Intermediate Hamiltonians for a stretched-exponential well

In the continuum in three dimensions, H = −∇² + V(r) (ħ = 1, mass ½), with V(r) = −25e^(−√r). Bound the lowest level E with ℓ = 2 and with ℓ = 3, by splitting off a solvable Coulomb Hamiltonian H₀ and projecting the rest on N functions. Errors, in brackets, are relative to the binding energy.

Bounds are rounded outwards (lower ones down, upper ones up), and the Sturmians' κ and Z in the safe direction. Errors come from the printed numbers.

Write H = H₀ + W with W > 0. By Cauchy–Schwarz, W ≥ Σ|i⟩(B⁻¹)ᵢⱼ⟨j| for any N functions, where Bᵢⱼ = ⟨i|1/W|j⟩. Bazley takes H₀'s lowest eigenstates, so the levels are bounded below by those of an N×N matrix, but capped at the first level of H₀ that is left out. Ritz's upper bound uses ⟨i|W|j⟩ in place of B⁻¹. Integrals and eigenvalues are enclosed in interval arithmetic, and errors are measured from the middle of a validated node count's interval. The tables give that matrix's lowest eigenvalue, the cap, and the resulting bounds.

For ℓ = 2, −3.59695692 < E < −3.59695691, and the next level is between −2.229 and −2.228. The base potential −14/r leaves W = 14/r − 25e^(−√r). H₀'s levels begin −49/9, −49/16 and −1.96, and its first two reduced radial functions are r³e^(−7r/3) and (1 − 7r/12)r³e^(−7r/4). In the first, ⟨1/W⟩ ≈ 0.730408, whose inverse 1.36910 replaces ⟨W⟩ ≈ 3.18532. For N = 2, with normalized functions, B ≈ [[0.730408, −0.863425], [−0.863425, 4.57993]] and B⁻¹ ≈ [[1.76170, 0.332123], [0.332123, 0.280957]].
N | matrix's lowest | cap | lower | Ritz | lower, next level
1 | −4.075 | −49/16 | −4.08 (13%) | −2.25 (37%) | −3.07 (38%)
2 | −3.792 | −1.96 | −3.80 (5.6%) | −3.540 (1.6%) | −2.68 (20%)
3 | −3.706 | −49/36 | −3.71 (3.1%) | −3.566 (0.86%) | −2.56 (15%)
4 | −3.6774 | −1 | −3.678 (2.3%) | −3.574 (0.64%) | −2.48 (11%)
6 | −3.6575 | −49/81 | −3.658 (1.7%) | −3.579 (0.50%) | −2.41 (8.1%)

The deeper base −34/r, tuned for N = 6, has the levels −289/9, −289/16 and −11.56. In its lowest state, ⟨1/W⟩ ≈ 0.02330298, whose inverse 42.9130 replaces ⟨W⟩ ≈ 52.5456. For N = 2, with normalized functions, B ≈ [[0.0233030, −0.00897063], [−0.00897063, 0.0527426]] and B⁻¹ ≈ [[45.9195, 7.81013], [7.81013, 20.2884]].
N | matrix's lowest | cap | lower | Ritz | lower, next level
1 | 10.80 | −289/16 | −18.1 (403%) | 20.5 (670%) | −18.1 (712%)
2 | −1.706 | −11.56 | −11.56 (221%) | −0.69 (81%) | −11.56 (419%)
3 | −3.436 | −289/36 | −8.03 (123%) | −3.32 (7.7%) | −8.03 (260%)
4 | −3.59523 | −289/49 | −5.90 (64%) | −3.5929 (0.11%) | −5.90 (165%)
6 | −3.59696381 | −289/81 | −3.5969639 (0.00019%) | −3.5969492 (0.00021%) | −3.57 (60%)
The cap sets the lower bound on E at N = 1, 2, 3 and 4.

Bound Coulomb states are not complete, but the Sturmians Sₙ, which are r³ e^(−κr) times Laguerre polynomials orthonormal in the weight 1/r, are. With a base −Z/r, they make H₀ + κ² diagonal, with entries 2κ(n + 3) − Z for n = 0, 1, …. Projecting W on Sₙ/r then proves E ≥ −κ² if that diagonal plus B⁻¹ is positive, and no omitted entry is negative. Any Z ≥ 14 keeps W positive, and Z is taken about as large as the omitted entries allow. The Ritz column uses its own κ, at which −κ² is its result. For N = 1, κ = 1.8989 and Z = 15.1 give the entries −3.7066 and 0.0912, and B⁻¹ ≈ 3.70736 lifts the first to 0.00076. For N = 2, κ = 1.8967 and Z = 18.9 give the entries −7.5198, −3.7264 and 0.067. Then B ≈ [[0.12796976, −0.025235579], [−0.025235579, 0.14129628]], and the sum [[0.5798140, 1.446595], [1.446595, 3.609290]] has determinant 0.000080.
N | κ | Z | lower | Sturmian Ritz | time
1 | 1.8989 | 15.1 | −3.6059 (0.25%) | −3.30 (8.3%) | 0.1 s
2 | 1.8967 | 18.9 | −3.59748 (0.015%) | −3.5955 (0.041%) | 0.3 s
3 | 1.8965683 | 22.7 | −3.596972 (0.00042%) | −3.59599 (0.027%) | 0.6 s
From below, these Sturmians don't beat the best result with six bound states.

For ℓ = 3, −2.51482660 < E < −2.51482659, and the next level is between −1.576 and −1.575. With the base −14/r, H₀'s levels begin −49/16, −1.96 and −49/36, and its first two reduced radial functions are r⁴e^(−7r/4) and (1 − 7r/20)r⁴e^(−7r/5). In the first, ⟨1/W⟩ ≈ 3.03706, whose inverse 0.329266 replaces ⟨W⟩ ≈ 0.801752. For N = 2, with normalized functions, B ≈ [[3.03706, −2.01492], [−2.01492, 5.98068]] and B⁻¹ ≈ [[0.424048, 0.142864], [0.142864, 0.215337]].
N | matrix's lowest | cap | lower | Ritz | lower, next level
1 | −2.733 | −1.96 | −2.74 (9.0%) | −2.26 (10%) | −1.96 (24%)
2 | −2.661 | −49/36 | −2.67 (6.2%) | −2.454 (2.4%) | −1.73 (9.8%)
3 | −2.621 | −1 | −2.63 (4.6%) | −2.480 (1.4%) | −1.72 (9.2%)
4 | −2.6008 | −49/64 | −2.601 (3.4%) | −2.489 (1.0%) | −1.71 (8.5%)
6 | −2.5826 | −0.49 | −2.583 (2.7%) | −2.496 (0.75%) | −1.69 (7.3%)

The deeper base −31/r, tuned for N = 6, has the levels −961/64, −9.61 and −961/144. In its lowest state, ⟨1/W⟩ ≈ 0.05578876, whose inverse 17.9248 replaces ⟨W⟩ ≈ 21.2569. For N = 2, with normalized functions, B ≈ [[0.05578876, −0.02026177], [−0.02026177, 0.1091206]] and B⁻¹ ≈ [[19.2210, 3.56900], [3.56900, 9.82687]].
N | matrix's lowest | cap | lower | Ritz | lower, next level
1 | 2.909 | −9.61 | −9.61 (282%) | 6.25 (349%) | −9.61 (510%)
2 | −1.877 | −961/144 | −6.68 (166%) | −1.49 (41%) | −6.68 (324%)
3 | −2.4844 | −961/196 | −4.91 (95%) | −2.458 (2.3%) | −4.91 (212%)
4 | −2.5148134 | −961/256 | −3.76 (50%) | −2.514789 (0.0015%) | −3.76 (139%)
6 | −2.51482803 | −2.4025 | −2.5148281 (0.000060%) | −2.5148237 (0.00012%) | −2.41 (53%)
The cap sets the lower bound on E at N = 1, 2, 3 and 4.

With Sturmians, the entries are 2κ(n + 4) − Z. For N = 1, κ = 1.5881 and Z = 15.8 give the entries −3.0952 and 0.081, and B⁻¹ ≈ 3.09609 lifts the first to 0.00089. For N = 2, κ = 1.585859 and Z = 19 give the entries −6.313128, −3.14141 and 0.030308. Then B ≈ [[0.1560464473, −0.01960243439], [−0.01960243439, 0.1550663183]], and the sum [[0.19862662, 0.82317194], [0.82317194, 3.4115035]] has determinant 3.4×10⁻⁶.
N | κ | Z | lower | Sturmian Ritz | time
1 | 1.5881 | 15.8 | −2.5221 (0.29%) | −2.433 (3.3%) | 0.1 s
2 | 1.585859 | 19 | −2.51495 (0.0049%) | −2.5096 (0.21%) | 0.4 s
3 | 1.585829 | 22.2 | −2.514854 (0.0011%) | −2.51466 (0.0066%) | 0.6 s
4 | 1.5858218 | 25 | −2.5148308 (0.00017%) | −2.514739 (0.0035%) | 0.8 s
From below, these Sturmians don't beat the best result with six bound states.